A polyomino of 13 squares in the magnetic field B = 1.5

· · · ■ ·
■ ■ ■ ■ ■
■ ■ ■ ■ ■
■ ■ · · ·

These unit squares have the origin at the picture's lower left corner. Bound the lowest eigenvalue λ₁ of the continuum (−i∇ − A)², with curl A = B and hard walls.

Bounds, including that on |A|, are rounded outwards (lower ones down, upper ones up). Percentages come from the printed bounds.

The flux is 1.5×13/2π = 3.10 quanta. Take A = B(0.1x − 0.7y + 1.1, 0.3x − 0.1y − 0.5).

hull corner | A/B | squared
(0, 3) | (−1, −0.8) | 1.64
(0, 0) | (1.1, −0.5) | 1.46
(2, 0) | (1.3, 0.1) | 1.7
(5, 1) | (0.9, 0.9) | 1.62
(5, 3) | (−0.5, 0.7) | 0.74
(4, 4) | (−1.3, 0.3) | 1.78
(3, 4) | (−1.4, 0) | 1.96

So |A| ≤ 1.4B, and by the triangle inequality no √λₙ moves faster than 1.4 per unit of B. If the bound so carried for level n exceeds Ritz value n − 1, Lehmann–Goerisch restores tight lower bounds below n. Each step thus spends at least one level. At B = 0, where Lehmann–Goerisch starts the chain from Liu's bound on a higher level, 2.4284 ≤ λ₁ ≤ 2.4286. Each row carries one bound to the next field, checks it against the Ritz value below it, and encloses λ₁ there.

at the old B | new B | carried bound | Ritz | λ₁
λ₂₁ ≥ 26.81 | 0.07 | (√26.81 − 0.098)² ≥ 25.80 | λ₂₀ ≤ 25.51 | 2.429 to 2.430
λ₂₀ ≥ 25.28 | 0.14 | (√25.28 − 0.098)² ≥ 24.30 | λ₁₉ ≤ 24.06 | 2.430 to 2.432
λ₁₉ ≥ 23.92 | 0.19 | (√23.92 − 0.07)² ≥ 23.24 | λ₁₈ ≤ 23.10 | 2.433 to 2.434
λ₁₈ ≥ 22.89 | 0.24 | (√22.89 − 0.07)² ≥ 22.22 | λ₁₇ ≤ 22.04 | 2.435 to 2.437
λ₁₇ ≥ 21.88 | 0.28 | (√21.88 − 0.056)² ≥ 21.35 | λ₁₆ ≤ 21.17 | 2.438 to 2.439
λ₁₆ ≥ 21.03 | 0.35 | (√21.03 − 0.098)² ≥ 20.14 | λ₁₅ ≤ 20.04 | 2.444 to 2.445
λ₁₅ ≥ 19.97 | 0.39 | (√19.97 − 0.056)² ≥ 19.47 | λ₁₄ ≤ 19.39 | 2.448 to 2.449
λ₁₄ ≥ 19.27 | 0.58 | (√19.27 − 0.266)² ≥ 17.00 | λ₁₃ ≤ 16.84 | 2.472 to 2.473
λ₁₃ ≥ 16.79 | 0.6 | (√16.79 − 0.028)² ≥ 16.56 | λ₁₂ ≤ 16.45 | 2.475 to 2.476
λ₁₂ ≥ 16.39 | 0.74 | (√16.39 − 0.196)² ≥ 14.84 | λ₁₁ ≤ 14.70 | 2.499 to 2.500
λ₁₁ ≥ 14.64 | 0.81 | (√14.64 − 0.098)² ≥ 13.89 | λ₁₀ ≤ 13.83 | 2.513 to 2.514
λ₁₀ ≥ 13.72 | 0.86 | (√13.72 − 0.07)² ≥ 13.20 | λ₉ ≤ 13.12 | 2.524 to 2.525
λ₉ ≥ 13.08 | 1 | (√13.08 − 0.196)² ≥ 11.70 | λ₈ ≤ 11.63 | 2.557 to 2.559
λ₈ ≥ 11.59 | 1.11 | (√11.59 − 0.154)² ≥ 10.56 | λ₇ ≤ 10.48 | 2.587 to 2.588
λ₇ ≥ 10.39 | 1.19 | (√10.39 − 0.112)² ≥ 9.680 | λ₆ ≤ 9.571 | 2.610 to 2.612
λ₆ ≥ 9.492 | 1.32 | (√9.492 − 0.182)² ≥ 8.403 | λ₅ ≤ 8.355 | 2.652 to 2.653
λ₅ ≥ 8.286 | 1.5 | (√8.286 − 0.252)² ≥ 6.898 | λ₄ ≤ 6.610 | 2.71652 to 2.71680

After 17 steps with 1476 quintic functions (5.6 s), 2.71652 ≤ λ₁ ≤ 2.71680, a width of 0.097% of the magnetic shift, which is about 2.71680 − 2.4284 = 0.2884. Also 3.505 ≤ λ₂ ≤ 3.506 and 5.075 ≤ λ₃ ≤ 5.077. The Landau bound λ₁ ≥ B reaches 55% of λ₁, and the diamagnetic bound, which is the field-free 2.4284, reaches 89%. Uncertified, the field-free state has the position covariance C ≈ [0.879, 0.155; 0.155, 0.235], so its shift B² det C/tr C ≈ 0.369 in the best linear gauge is 1.28 times the true one.